# Onsager's bound, improved by the squares of the random-phase approximation: 6 electrons in 6 orbitals of nitrosyl chloride

Nitrosyl chloride (ClNO, SMILES O=NCl). Bond lengths in Å: O–N 1.16; N–Cl 1.79. We keep 6 electrons in 6 localized RHF/cc-pVDZ orbitals, and freeze the other 26. Filled in the mean field: 1 = sp(N), 2 = σ(N–Cl), 3 = π(O–N). Empty: 4 = π*(O–N), 5 = σ*(N–Cl), 6 = outer sp(N). Outer orbitals lie beyond the valence shells.

H = Σ h_pq E_pq + ½ Σ (pq|rs) (E_pq E_rs − δ_qr E_ps), where E_pq = a†_p↑ a_q↑ + a†_p↓ a_q↓. It is defined by these rounded integrals, in millihartree, with h_pq = h_qp and (pq|rs) = (qp|rs) = (rs|pq). Any others are zero.
h11 = −3411, h22 = −3045, h33 = −2899, h44 = −2745, h55 = −2533, h66 = −1689, h12 = −246, h15 = −34, h16 = 496, h25 = −554, h26 = −109, h34 = 393, h56 = −22
(11|11) = 815, (11|22) = 471, (11|33) = 460, (11|44) = 558, (11|55) = 514, (11|66) = 639, (22|22) = 614, (22|33) = 372, (22|44) = 421, (22|55) = 535, (22|66) = 396, (33|33) = 601, (33|44) = 574, (33|55) = 412, (33|66) = 386, (44|44) = 604, (44|55) = 464, (44|66) = 454, (55|55) = 532, (55|66) = 425, (66|66) = 554
(12|12) = 33, (13|13) = 33, (14|14) = 71, (15|15) = 52, (16|16) = 134, (23|23) = 9, (24|24) = 14, (25|25) = 151, (26|26) = 11, (34|34) = 181, (35|35) = 11, (36|36) = 9, (45|45) = 20, (46|46) = 20, (56|56) = 18
(11|12) = 6, (11|15) = −22, (11|16) = −194, (11|25) = 170, (11|26) = 28, (11|34) = −161, (11|56) = 3, (22|12) = 47, (22|15) = 50, (22|16) = −75, (22|25) = 36, (22|26) = 22, (22|34) = −92, (22|56) = 10, (33|12) = 4, (33|15) = −13, (33|16) = −79, (33|25) = 112, (33|26) = 15, (33|34) = 54, (33|56) = 3, (44|12) = 14, (44|15) = −3, (44|16) = −121, (44|25) = 135, (44|26) = 19, (44|34) = −20, (44|56) = 4, (55|12) = 28, (55|15) = 27, (55|16) = −107, (55|25) = 81, (55|26) = 16, (55|34) = −85, (55|56) = 13, (66|12) = −1, (66|15) = −24, (66|16) = −117, (66|25) = 116, (66|26) = 20, (66|34) = −115, (66|56) = −1
(12|15) = 38, (12|16) = −1, (12|25) = 15, (12|26) = −1, (12|34) = −11, (12|56) = −12, (13|14) = −47, (13|23) = 6, (13|24) = −8, (13|35) = 4, (13|36) = −5, (13|45) = −8, (13|46) = 13, (14|23) = −9, (14|24) = 13, (14|35) = −7, (14|36) = 10, (14|45) = 12, (14|46) = −20, (15|16) = 3, (15|25) = −3, (15|26) = −7, (15|34) = −8, (15|56) = −13, (16|25) = −68, (16|26) = −14, (16|34) = 60, (16|56) = −16, (23|24) = −10, (23|35) = 8, (23|45) = −11, (23|46) = 1, (24|35) = −10, (24|36) = 1, (24|45) = 15, (24|46) = −2, (25|26) = 10, (25|34) = −48, (25|56) = −8, (26|34) = −9, (26|56) = 8, (34|56) = −4, (35|36) = −1, (35|45) = −10, (35|46) = 2, (36|45) = 1, (36|46) = −12, (45|46) = −3

Proved bounds are rounded outwards, the gaps between them come from the printed numbers, and a number after “at most” is rounded up. Means, estimates and other approximate numbers below are rounded one at a time, so a list of them can miss its exact total in the last digit, and one that shows as zero may just be small. The bounds and gains that are used to compare choices come from unrounded coefficients, so a proof with rounded ones can differ from them. Choices that are combined are tuned again together, so their gains do not simply add.

The aim is to bound the lowest energy E of 6 electrons from below, by writing H as nonnegative operators plus a one-electron operator. Write E12 for E_pq with p = 1 and q = 2, n1 = E11, T12 = E12 + E21 and |A|² = A†A.

## The repulsion as a sum of squares

Measure the densities from their mean-field values: δn1 = n1 − 2, δn2 = n2 − 2, δn3 = n3 − 2, δn4 = n4, δn5 = n5 and δn6 = n6. Let X_pq be δn_p for p = q and T_pq for p < q, and W = ½ Σ (pq|rs) X_pq X_rs, summed over p ≤ q and r ≤ s. Then H − W = Σ h_pq E_pq + J − S. Here J is the mean field's Hartree potential less its Hartree energy, and S = ½ Σ (pr|rq) E_pq is the self-interaction:
J = −9272 + 3492 n1 + 2914 n2 + 2866 n3 + 3106 n4 + 2922 n5 + 2842 n6 + 114 T12 + 30 T15 − 696 T16 + 636 T25 + 130 T26 − 398 T34 + 32 T56
S = 569 n1 + 416 n2 + 422 n3 + 455 n4 + 392 n5 + 373 n6 + 27.5 T12 + 10 T15 − 175 T16 + 93 T25 + 15.5 T26 − 22.5 T34 + 10.5 T56

Completing the square in each X in turn (a Cholesky factorization) writes W as a sum of squares of Hermitian operators, whose weights are all positive: δn1 408, δn2 171, δn3 154, δn4 12, δn5 16, δn6 25, T12 11, T13 17, T14 2.0, T15 2.9, T16 27, T23 3.9, T24 1.3, T25 22, T26 1.7, T34 30, T35 1.6, T36 2.9, T45 1.6, T46 0.60, T56 1.1. Dropping W, as Onsager did, leaves
H ≥ −9272 − 488 n1 − 547 n2 − 455 n3 − 94 n4 − 3 n5 + 780 n6 − 159.5 T12 − 14 T15 − 25 T16 − 11 T25 + 5.5 T26 + 17.5 T34 − 0.5 T56
A one-electron operator is least when the lowest eigenvectors of its matrix are filled with two electrons each. Its eigenvalues, rounded down, are −680.3, −455.9, −355.8, −93.2, −2.6 and 780.5, so E ≥ −9272 − 2·680.3 − 2·455.9 − 2·355.8 = −12256. Here and below, weights and slacks are shown rounded, but the weights' signs and the bounds on the eigenvalues were checked in exact arithmetic.

## A trial state

H is small enough to diagonalize numerically, so we use the ground state and its energy to choose a short trial state, allowing up to seven configurations and 26 determinants in all. For an upper bound, mix these configurations, where |↑↑20↓↓⟩ means a†_1↑ a†_2↑ a†_3↑ a†_3↓ a†_5↓ a†_6↓ acting on the vacuum, and so on:
φ1 = |222000⟩
φ2 = |220200⟩
φ3 = |202020⟩
φ4 = |022002⟩
φ5 = |↑↑20↓↓⟩ − |↑↓20↑↓⟩ − |↓↑20↓↑⟩ + |↓↓20↑↑⟩
φ6 = |↑2↑↓0↓⟩ − 2|↑2↓↑0↓⟩ + |↑2↓↓0↑⟩ + |↓2↑↑0↓⟩ − 2|↓2↑↓0↑⟩ + |↓2↓↑0↑⟩
φ7 = |022200⟩
The determinant |222000⟩ has the energy −2·3411 − 2·3045 − 2·2899 + 815 + 614 + 601 + 4·471 + 4·460 + 4·372 − 2·33 − 2·33 − 2·9 = −11618. By the Slater–Condon rules, the lower triangle of ⟨φi|H + 11618|φj⟩ is
φ1: 0
φ2: 181, 813
φ3: 151, 0, 1232
φ4: 134, 0, 0, 2679
φ5: −258, 0, −248, −248, 8596
φ6: 360, 282, 0, 282, −510, 21912
φ7: 71, 33, 0, 20, 0, −78, 1119
Take ψ = 200 φ1 − 40 φ2 − 22 φ3 − 9 φ4 + 5 φ5 − 2 φ6 − 11 φ7. Then ⟨ψ|H + 11618|ψ⟩ = −3099646 and ⟨ψ|ψ⟩ = 42434, so E ≤ −11618 − 3099646/42434 ≤ −11691.0.

## Where the slack is

Dropping W treats every X as if it could stay at zero. But in |222000⟩ a transition density T_ia, from an orbital i to an emptier orbital a, has ⟨T_ia²⟩ = n_i − n_a, so the loss should be near ½ Σ (n_i − n_a)(ia|ia) = 71 + 52 + 134 + 14 + 151 + 11 + 181 + 11 + 9 = 634. The bounds are in fact about 565.0 apart, of which ⟨W⟩ in ψ is 508.1, and 56.8 is the one-electron operator's mean in ψ above its minimum. Rounding accounts for the remaining 0.1.

## Squares that nearly vanish on the ground state

The de-excitation E_ia gives zero on the mean-field state, so a square built around it wastes little. With a little T_ia added, w E_ia + c T_ia = (w + c) E_ia + c E_ai has the form of an annihilation operator of the random-phase approximation. For any C = Σ c_pq X_pq and w > 0,
|w E_ia + C|²/w = w E_ai E_ia + ½ (T_ia C + C T_ia) + C²/w + ½ [E_ai − E_ia, C].
The two middle terms come out of W. The commutator is a one-electron operator, by [E_pq, E_rs] = δ_qr E_ps − δ_ps E_rq. The first term has to be paid for by the gap between the two orbitals' levels, which are the coefficients of n_i and n_a in the bound on H above. The operator E_ai E_ia is at most 2, and vanishes if a is empty or i is full, so for any split w = u + v with u, v ≥ 0,
2u (2 − n_i) + 2v n_a − w E_ai E_ia ≥ 0.
Subtracting this from H raises level i by 2u and lowers level a by 2v. For an estimate take C = c T_ia alone. It uses up the term ½ K T_ia² of W, where K = (ia|ia), when c + c²/w = K/2, and its commutator c (n_a − n_i) then gains c for each electron that i has more than a. The levels meet when 2w + 2c reaches their gap Δ, which gives c = KΔ/(2K + 2Δ).

| excitation i → a | K | Δ | c | w | estimated gain |
| --- | --- | --- | --- | --- | --- |
| 1 → 4 | 71 | 394 | 30 | 167 | 60 |
| 1 → 5 | 52 | 485 | 23.5 | 219 | 47 |
| 1 → 6 | 134 | 1268 | 60.6 | 573 | 121 |
| 2 → 4 | 14 | 453 | 7 | 220 | 14 |
| 2 → 5 | 151 | 544 | 59 | 213 | 118 |
| 2 → 6 | 11 | 1327 | 5.5 | 658 | 11 |
| 3 → 4 | 181 | 361 | 60.3 | 120 | 121 |
| 3 → 5 | 11 | 452 | 5.4 | 221 | 11 |
| 3 → 6 | 9 | 1235 | 4.5 | 613 | 9 |

Excitations that share an orbital have to share its distance from the Fermi level, so begin with the best set that share none, leaving out any that gains under a tenth as much as the largest. That is 1 → 6, 2 → 5 and 3 → 4, for an estimated gain of 360. Once T_ia² is used up, W can stay positive only if its other terms with T_ia go too. So each further X_pq enters C with about (ia|pq)/(1 + 2c/w), less whatever any other squares already take of that coupling. Since all the levels have to fit around one Fermi level, we take w and its split into u and v from a numerical optimization of every coefficient, and then tune them to suit this rule for C.

For 1 → 6 take u = 0 and v = 430:
860 n6 − 430 E61E16 ≥ 0
|430 E16 + C16|²/430 ≥ 0, with C16 = 57.6 T16 − 135.2 δn1 − 52.8 δn2 − 58.4 δn3 − 86.6 δn4 − 75.7 δn5 − 79.6 δn6 + 0.9 T12 + 2.6 T15 − 36.3 T25 − 10.1 T26 + 31.8 T34 − 13.2 T56
½ [E61 − E16, C16] = −57.6 n1 + 57.6 n6 + 5.05 T12 + 6.6 T15 − 27.8 T16 + 0.45 T26 + 1.3 T56

For 2 → 5 take u = 120 and v = 17:
480 − 240 n2 + 34 n5 − 137 E52E25 ≥ 0
|137 E25 + C25|²/137 ≥ 0, with C25 = 51.8 T25 + 77.2 δn1 + 11.2 δn2 + 61.9 δn3 + 68.8 δn4 + 35.4 δn5 + 53.6 δn6 + 8.1 T12 − 1.9 T15 − 11.6 T16 + 4.4 T26 − 12.2 T34 − 6 T56
½ [E52 − E25, C25] = −51.8 n2 + 51.8 n5 + 0.95 T12 + 4.05 T15 − 12.1 T25 + 3 T26 + 2.2 T56

For 3 → 4 take u = 120 and v = 0:
480 − 240 n3 − 120 E43E34 ≥ 0
|120 E34 + C34|²/120 ≥ 0, with C34 = 58.5 T34 − 64.4 δn1 − 41.6 δn2 + 37.3 δn3 + 2.6 δn4 − 34.2 δn5 − 47.4 δn6 − 4.9 T12 − 4.4 T15 + 8.9 T16 − 10.7 T25 − 3.4 T26 − 1.6 T56
½ [E43 − E34, C34] = −58.5 n3 + 58.5 n4 + 17.35 T34

Subtract all these nonnegative operators from H. An exact Cholesky factorization confirms that what remains of W is still a sum of squares. Its terms in the T_ia² are roughly
36 T14² + 26 T15² + 0.042 T16² + 7.0 T24² + 0.096 T25² + 5.0 T26² + 0.043 T34² + 5.5 T35² + 4.5 T36²
Dropping it leaves
H ≥ −10232 − 430.4 n1 − 255.2 n2 − 156.5 n3 − 152.5 n4 − 88.8 n5 − 137.6 n6 − 165.5 T12 − 24.65 T15 + 2.8 T16 + 1.1 T25 + 2.05 T26 + 0.15 T34 − 4 T56
Its eigenvalues, rounded down, are −531.1, −158.3, −156.6, −152.5, −137.9 and −84.9, so E ≥ −10232 − 2·531.1 − 2·158.3 − 2·156.6 = −11924.

The lower bound is at most 233.0 below the upper bound. Evaluating each nonnegative part in ψ shows where that slack lies.

| part | slack |
| --- | --- |
| the bound on E61E16 | 1.9 |
| the square for 1 → 6 | 8.0 |
| the bound on E52E25 | 3.1 |
| the square for 2 → 5 | 16.8 |
| the bound on E43E34 | 9.1 |
| the square for 3 → 4 | 13.1 |
| what remains of W | 165.0 |
| the one-electron part | 16.0 |

## What to add next

- A square for another excitation takes its exchange integral out of W, but competes for the same gaps.
- The bound on E_ai E_ia is loose when both electrons have moved from i to a. Squares of pair operators can put that slack to use. A plain square leaves a loss of K − 2c = K²/(K + Δ), which is roughly twice the pair's true correlation energy, so they should win back about half of that.
- Any sum q of the δn is an integer, so q(q + 1) ≥ 0 and q(q − 1) ≥ 0. Subtracting a multiple of the first spends some of W to lower those orbitals' levels, and of the second to raise them, which can leave more room for u and v.
- A leftover term in T_ia lets the one-electron part mix i and a without paying any repulsion. Centring the squares on another density adds that density's potential, which can cancel the term.

With every coefficient optimized numerically, the inequalities used so far would give about −11921.9. The table has a selection of candidates. Of the other excitations, we try only the five with the largest estimated gains. The last column is how much each candidate would add to that, optimized in the same way (computed, not proved).

| candidate | evidence | gain |
| --- | --- | --- |
| a square for 1 → 4 | what remains of W's T14² term is 61 in ψ, and level 4 is now 278 above level 1 | 25.8 |
| a square for 1 → 5 | what remains of W's T15² term is 51 in ψ, and level 5 is now 342 above level 1 | 40.6 |
| a square for 2 → 4 | what remains of W's T24² term is 13 in ψ, and level 4 is now 103 above level 2 | 4.7 |
| a square for 2 → 6 | what remains of W's T26² term is 10 in ψ, and level 6 is now 118 above level 2 | 6.5 |
| a square for 3 → 5 | what remains of W's T35² term is 10 in ψ, and level 5 is now 68 above level 3 | 5.7 |
| pair squares for 1 → 6 | ½ K²/(K + Δ) ≈ 6.4 | 6.0 |
| pair squares for 2 → 5 | ½ K²/(K + Δ) ≈ 16.4 | 11.3 |
| pair squares for 3 → 4 | ½ K²/(K + Δ) ≈ 30.2 | 14.2 |
| a downward shift of levels 3 and 4 | now at −157 and −153 | 0.0 |
| an upward shift of levels 3 and 4 | now at −157 and −153 | 0.9 |
| new centres | T15 has the coefficient −25, and level 5 is now 342 above level 1 | 8.9 |

Go through the best candidates in order of gain, keeping each that still adds enough to those already kept, up to three now and two more in a second and last round. What counts as enough is set afresh in each round, from its best gain and the distance to the upper bound. Take a square for 1 → 5, a square for 1 → 4 and pair squares for 3 → 4, for a bound of about −11839.7.

After that the others would add: a square for 2 → 4, 3.2; a square for 2 → 6, 7.8; a square for 3 → 5, 6.8; pair squares for 1 → 6, 6.2; pair squares for 2 → 5, 13.5; a downward shift of levels 3 and 4, 0.0; an upward shift of levels 3 and 4, 4.3; new centres, 8.8. None of these is much more than a tenth of the distance to the upper bound, so stop there.

## The improved proof

Start again from Onsager's form of H, with new weights and with operators D in place of the C. The weights are found as before, and the D follow the same rule as the C. With that rule and the rounding, the proof can fall short of the optimized bound.

With the pair operator P_p = a_p↓ a_p↑, the bound on E_ai E_ia still holds after subtracting 2u |P_i†|² + 2v |P_a|². Put in their place 2u |P_i† + t P_a†|² + 2v |P_a + t P_i|², which nearly vanish if −t is near the amplitude for moving the pair from i to a. Since 2 (P_a†P_i + P_i†P_a) = T_ia² − 2 E_ai E_ia + n_a − n_i, 2|P_i|² ≤ n_i and 2|P_a†|² ≤ 2 − n_a, that gives
2u (2 − n_i) + 2v n_a + ½ s (T_ia² + n_a − n_i) + u t² (2 − n_a) + v t² n_i − w E_ai E_ia ≥ 0,
where s = 2 (u + v) t and w = u + v + s. We round u t² and v t² up.

For 1 → 6 take u = 0 and v = 410:
820 n6 − 410 E61E16 ≥ 0
|410 E16 + D16|²/410 ≥ 0, with D16 = 57.2 T16 − 132.6 δn1 − 51.6 δn2 − 59.1 δn3 − 86.2 δn4 − 74.5 δn5 − 77.8 δn6 + 0.7 T12 + 2.3 T15 − 37.5 T25 − 9.9 T26 + 31.3 T34 − 13 T56
½ [E61 − E16, D16] = −57.2 n1 + 57.2 n6 + 4.95 T12 + 6.5 T15 − 27.4 T16 + 0.35 T26 + 1.15 T56

For 2 → 5 take u = 78 and v = 21:
312 − 156 n2 + 42 n5 − 99 E52E25 ≥ 0
|99 E25 + D25|²/99 ≥ 0, with D25 = 47.6 T25 + 66.2 δn1 + 8.9 δn2 + 56 δn3 + 61 δn4 + 30.4 δn5 + 45.9 δn6 + 7.4 T12 − 1.3 T15 − 9.1 T16 + 3.7 T26 − 9.7 T34 − 5.6 T56
½ [E52 − E25, D25] = −47.6 n2 + 47.6 n5 + 0.65 T12 + 3.7 T15 − 10.75 T25 + 2.8 T26 + 1.85 T56

For 3 → 4 take u = 93, v = 0 and s = 54, so that t ≈ 0.29:
387.8 − 213 n3 + 19.1 n4 + 27 T34² − 147 E43E34 ≥ 0
|147 E34 + D34|²/147 ≥ 0, with D34 = 45.8 T34 − 79.1 δn1 − 49.9 δn2 + 45.4 δn3 + 3.1 δn4 − 41.2 δn5 − 58.4 δn6 − 5.3 T12 − 4.1 T15 + 11.2 T16 − 14.4 T25 − 4.3 T26 − 2.1 T56
½ [E43 − E34, D34] = −45.8 n3 + 45.8 n4 + 21.15 T34

For 1 → 5 take u = 0 and v = 34:
68 n5 − 34 E51E15 ≥ 0
|34 E15 + D15|²/34 ≥ 0, with D15 = 17.1 T15 − 11.5 δn1 + 23.9 δn2 − 4.1 δn3 − 0.1 δn4 + 13.1 δn5 − 12.5 δn6 + 18.8 T12 + 0.2 T16 − 0.4 T25 − 3.5 T26 − T34 − 6.5 T56
½ [E51 − E15, D15] = −17.1 n1 + 17.1 n5 + 0.2 T12 − 12.3 T15 + 3.25 T16 + 9.4 T25 + 0.1 T56

For 1 → 4 take u = 28 and v = 0:
112 − 56 n1 − 28 E41E14 ≥ 0
|28 E14 + D14|²/28 ≥ 0, with D14 = 20.4 T14 − 19.1 T13 − 3.7 T23 + 5.3 T24 − 2.8 T35 + 4.1 T36 + 4.9 T45 − 8.1 T46
½ [E41 − E14, D14] = −20.4 n1 + 20.4 n4 − 2.65 T12 − 2.45 T15 + 4.05 T16 − 9.55 T34

Subtract all these nonnegative operators from H. An exact Cholesky factorization confirms that what remains of W is still a sum of squares. Its terms in the T_ia² are roughly
0.24 T14² + 0.16 T15² + 0.13 T16² + 6.0 T24² + 0.17 T25² + 4.6 T26² + 0.061 T34² + 5.2 T35² + 3.9 T36²
Dropping it leaves
H ≥ −10083.8 − 337.3 n1 − 343.4 n2 − 196.2 n3 − 179.3 n4 − 177.7 n5 − 97.2 n6 − 162.65 T12 − 9.45 T15 − 4.9 T16 − 9.65 T25 + 2.35 T26 + 5.9 T34 − 3.6 T56
Its eigenvalues, rounded down, are −503.6, −198.1, −178.1, −177.5, −177.3 and −96.8, so E ≥ −10083.8 − 2·503.6 − 2·198.1 − 2·178.1 = −11843.4.

The lower bound is at most 152.4 below the upper bound. Evaluating each nonnegative part in ψ shows where that slack lies.

| part | slack |
| --- | --- |
| the bound on E61E16 | 1.8 |
| the square for 1 → 6 | 8.6 |
| the bound on E52E25 | 2.3 |
| the square for 2 → 5 | 22.4 |
| the bound on E43E34 | 1.9 |
| the square for 3 → 4 | 6.5 |
| the bound on E51E15 | 1.7 |
| the square for 1 → 5 | 19.0 |
| the bound on E41E14 | 0.6 |
| the square for 1 → 4 | 26.9 |
| what remains of W | 46.9 |
| the one-electron part | 13.9 |
| rounding of the total and of the rows above | −0.1 |

## Result

So −11843.4 ≤ E ≤ −11691.0 is proved for this Hamiltonian. The window is 152.4 millihartree wide, against the 73 by which the upper bound lies below the mean-field determinant. Diagonalizing in floating point gives E ≈ −11701.7, which isn't part of the proof.